Enclosing the natural occupation numbers of H₂BCH₂⁺

H₂BCH₂⁺ has the twofold axis z pointing from B to C, and its two ends twisted by τ from the planar (yz) form. It has B–H = 1.22 Å, B–C = 1.48 Å, C–H′ = 1.11 Å, ∠HBC = 120°, ∠H′CB = 123° and τ = 90°. Ĥ is the Coulomb Hamiltonian of 8 electrons (6 more are frozen) in 9 orbitals: 4a₁² 1b₁² 5a₁² 1b₂² of Hartree–Fock (RHF) in cc-pVDZ, and the lowest 5 of the 7 virtual combinations closest to the STO-3G space. Its rounded integrals define a finite-basis problem, not the continuum one. Energies are in mEh, with totals counted from E(RHF) = −64.515 Eh. The Fock levels are 4a₁ −961 (40% on C), 1b₁ −902 (57% on C), 5a₁ −790 (42% on B), 1b₂ −747 (50% on B), 2b₂ −177 (89% on C), 2b₁ −60 (90% on B), 6a₁ 283 (53% on H′), 3b₁ 352 (50% on H′) and 7a₁ 381 (48% on B). Percentages are uncertified weights of orbitals on sets of like atoms and, below, of vectors in excitations i → a of the RHF determinant (only the largest are listed).

ψ is the lowest of 1408 ¹A₁ states (in C₂v), and n₁ ≥ … ≥ n₉ are the eigenvalues of its spin-summed one-electron density matrix. Given sharp floors L under its energy and β under the next level, bound them from the energies E and occupations of trial states φ: configuration interaction truncated by excitation rank. Bounds are rounded outwards. Widths are taken from the printed bounds; other table entries, intermediate steps and diagnostics use unrounded values.

As an exception, sums of occupations come from their rounded bounds. The margin (±) from Weyl's inequality is rounded up.

The second ¹A₁ level (85% 1b₂ → 2b₂), rounded down, is β = 243. A verified Cholesky factorization of Ĥ − β plus a rank-one term proves that only ψ lies below it (this step needs the whole matrix, and is not timed below). A converged Temple bound gives L ≈ −39.658. By Eckart, the angle between φ and ψ has sin²θ ≤ (E − L)/(β − L). Half of any orbital's occupation is a probability, sin²α, and no measurement separates two states by more than their angle, so α moves by at most θ. By min–max this holds for each n_k.

CISD lies 1.3073 above L, so θ ≤ arcsin √(1.3073/282.658) ≈ 0.0681. Its n₅ = 0.0149 has α = 0.0865, so ψ's lies between 2 sin²(0.0865 − θ) and 2 sin²(0.0865 + θ), in [0.0006, 0.0474]. Its n₄ = 1.9814 has α = 1.4741, so ψ's lies between 2 sin²(1.4741 − θ) and 2 sin²(1.4741 + θ), in [1.946, 1.999]. Weyl's inequality with the trace distance gives only n₅ = 0.0149 ± 0.137, which does not even prove it positive. The last column divides by the uncertified true n₅ = 0.0161.
φ | dimension | ms to find φ | E − L | θ ≤ | true θ (uncertified) | n₄ of φ | of ψ | n₅ of φ | of ψ | width/n₅
RHF | 1 | <0.1 | 39.7 | 0.384 | 0.18 | 2 | [1.719, 2] | 0 | [0, 0.281] | 17
CISD | 73 | 0.8 | 1.31 | 0.0681 | 0.029 | 1.9814 | [1.946, 1.999] | 0.0149 | [0.0006, 0.0474] | 2.9
CISDT | 289 | 7 | 0.748 | 0.0515 | 0.017 | 1.9807 | [1.955, 1.996] | 0.0151 | [0.002, 0.039] | 2.3
CISDTQ | 737 | 76 | 0.0169 | 0.00774 | 0.0023 | 1.9798 | [1.9766, 1.9828] | 0.0161 | [0.0134, 0.0190] | 0.35
CISDTQ5 | 1144 | 270 | 0.00450 | 0.00400 | 0.0011 | 1.9798 | [1.9781, 1.9814] | 0.0161 | [0.0147, 0.0176] | 0.18
CISDTQ56 | 1357 | 460 | 5.54×10⁻⁵ | 0.000443 | 0.00011 | 1.9798 | [1.97961, 1.97998] | 0.0161 | [0.01598, 0.01630] | 0.020

With CISDTQ56's θ ≤ 0.000443:
occupation | φ's natural orbital | in φ | α | in ψ
n₁ | 82% 4a₁ | 1.98877 | 1.49580 | [1.98863, 1.98891]
n₂ | 82% 5a₁ | 1.98717 | 1.49063 | [1.98703, 1.98732]
n₃ | 100% 1b₂ | 1.98512 | 1.48442 | [1.98496, 1.98527]
n₄ | 100% 1b₁ | 1.97980 | 1.47012 | [1.97961, 1.97998]
n₅ | 100% 2b₂ | 0.01614 | 0.08995 | [0.01598, 0.01630]
n₆ | 77% 3b₁ | 0.01586 | 0.08916 | [0.01570, 0.01602]
n₇ | 100% 7a₁ | 0.01123 | 0.07502 | [0.01110, 0.01137]
n₈ | 100% 6a₁ | 0.00885 | 0.06656 | [0.00873, 0.00897]
n₉ | 77% 2b₁ | 0.00707 | 0.05947 | [0.00696, 0.00718]

The weak occupations, from n₅ on, add up to [0.0584, 0.0599], while 8 less the others gives [0.0585, 0.0598]. Between 0.02 and 1.98, a common rule for choosing active orbitals, lies n₄, and provably no others. Lowering L by 0.1 would widen n₅ to [0.010, 0.024], by 1 to [0.001, 0.045] and by 10 to [0, 0.149].

Varying B–C, with new orbitals, CISDTQ56 gives:
B–C | E − L | β − L | θ ≤ | n₄ of φ | of ψ | n₅ of φ | of ψ
1.30 Å | 0.000143 | 310 | 0.000679 | 1.9724 (1b₂) | [1.97211, 1.97275] | 0.0297 (2b₂) | [0.02937, 0.03004]
1.48 Å | 5.54×10⁻⁵ | 283 | 0.000443 | 1.9798 (1b₁) | [1.97961, 1.97998] | 0.0161 (2b₂) | [0.01598, 0.01630]
1.70 Å | 3.61×10⁻⁵ | 242 | 0.000387 | 1.9776 (5a₁) | [1.97746, 1.97779] | 0.0158 (7a₁) | [0.01562, 0.01591]

So n₅ falls at each step from 1.30 Å to 1.70 Å.